The magnetization curve of a spin-(5/2, ½) Heisenberg strip with two sites and one square per cell

Each cell n ∈ ℤ has spins aₙ and bₙ of lengths 5/2 and ½ (ħ = 1), and

H = H₀ − h Sᶻ_total, with H₀ = Σₙ [aₙ·bₙ + bₙ·aₙ₊₂ + 0.75 aₙ·aₙ₊₁].

Bound M, the ground state's Sᶻ per cell, for h ≥ 0.

Bounds on energies, M and h are rounded outwards (lower ones down, upper ones up). Widths come from the printed bounds.

Let e(h) be the ground-state energy per cell. At h = 6, the translates of

K = a₂·b₂ + b₁·a₃ + 0.75 a₂·a₃ − 3 aᶻ₂ − 3 aᶻ₃ − 3 bᶻ₁ − 3 bᶻ₂

add up to H. The lowest sectors of K begin at −13.243 for total Sᶻ = 2 (16 states), −13.8353 for 3 (12), −13.622 for 4 (8) and −12.607 for 5 (4). So e(6) ≥ −13.836.

Below, L ≤ e comes in the same way from clusters of up to six spins, with the best added operator that cancels between translates. These are separate certificates, which are not printed, and L(6) = −13.429 improves on the bound from K. A matrix-product state with ⟨H₀⟩ ≤ ε and magnetization m (both rounded safely) gives e ≤ U = ε − hm, rounded up. Reversing all spins shows that M ≥ 0 for h > 0. A ground state at h is a trial state at h′, so (h′ − h)M ≤ U(h) − L(h′), and the best h′ on each side gives the last column. A cluster certificate proves M = 3 for h > 9.590.

h | ε | m | U | L | proved M
0 | −8.1107 | 0 | −8.1107 | −8.416 | within ±0.35
0.75 | −8.0407 | 0.1782 | −8.1743 | −8.448 | 0 to 0.55
1.5 | −7.8041 | 0.3877 | −8.3856 | −8.63 | 0 to 0.78
2.25 | −7.3916 | 0.6074 | −8.7582 | −8.997 | 0.20 to 1.01
3 | −6.8001 | 0.8327 | −9.2982 | −9.548 | 0.44 to 1.25
3.75 | −6.0281 | 1.0614 | −10.0083 | −10.269 | 0.67 to 1.46
4.5 | −5.0743 | 1.2926 | −10.891 | −11.162 | 0.89 to 1.70
5.25 | −3.9372 | 1.5258 | −11.9476 | −12.194 | 1.11 to 1.92
6 | −2.6145 | 1.7609 | −13.1799 | −13.429 | 1.34 to 2.12
6.75 | −1.1019 | 1.9982 | −14.5897 | −14.821 | 1.59 to 2.34
7.5 | 0.6085 | 2.2382 | −16.178 | −16.348 | 1.83 to 2.56
8.25 | 2.5311 | 2.4823 | −17.9478 | −18.097 | 2.13 to 2.75
9 | 4.7115 | 2.735 | −19.9035 | −20.009 | 2.40 to 2.88
9.75 | 7.1875 | 3 | −22.0625 | −22.0625 | 3

The trial magnetization rises at every step of this grid until it saturates.

At h = 4.5, the rows 3 and 6 give (−9.548 + 10.891)/1.5 ≤ M ≤ (−10.891 + 13.429)/1.5. That interval depends on the cluster (a run of sites in the order a₁, b₁, a₂, …) as follows.

best of up to three clusters of each length, by the sum of both L | L(3) | L(6) | M(4.5) | width, as a part of saturation | time
b₁…a₃ | −10.347 | −13.836 | 0.36 to 1.97 | 54% | 0.3 s
a₁…a₃ | −9.621 | −13.451 | 0.84 to 1.71 | 29% | 2 s
first table (up to 6 spins) | −9.548 | −13.429 | 0.89 to 1.70 | 27% | 12 s

The rounded table can't prove an exactly flat plateau, but it limits how wide one can be. A state of magnetization M has ⟨H₀⟩ ≥ L + hM for every row of the first table. To be a ground state it must lie at or below every trial energy, which is possible only between the fields listed here for chosen values of M.

M | ⟨H₀⟩ ≥ | lowest h | highest h
0 | −8.416 | 0 | (−7.8041 + 8.416)/0.3877 ≤ 1.58
1 | −6.519 | (−6.519 + 7.3916)/(1 − 0.6074) ≥ 2.22 | (−3.9372 + 6.519)/(1.5258 − 1) ≤ 4.92
2 | −1.321 | (−1.321 + 3.9372)/(2 − 1.5258) ≥ 5.51 | (2.5311 + 1.321)/(2.4823 − 2) ≤ 7.99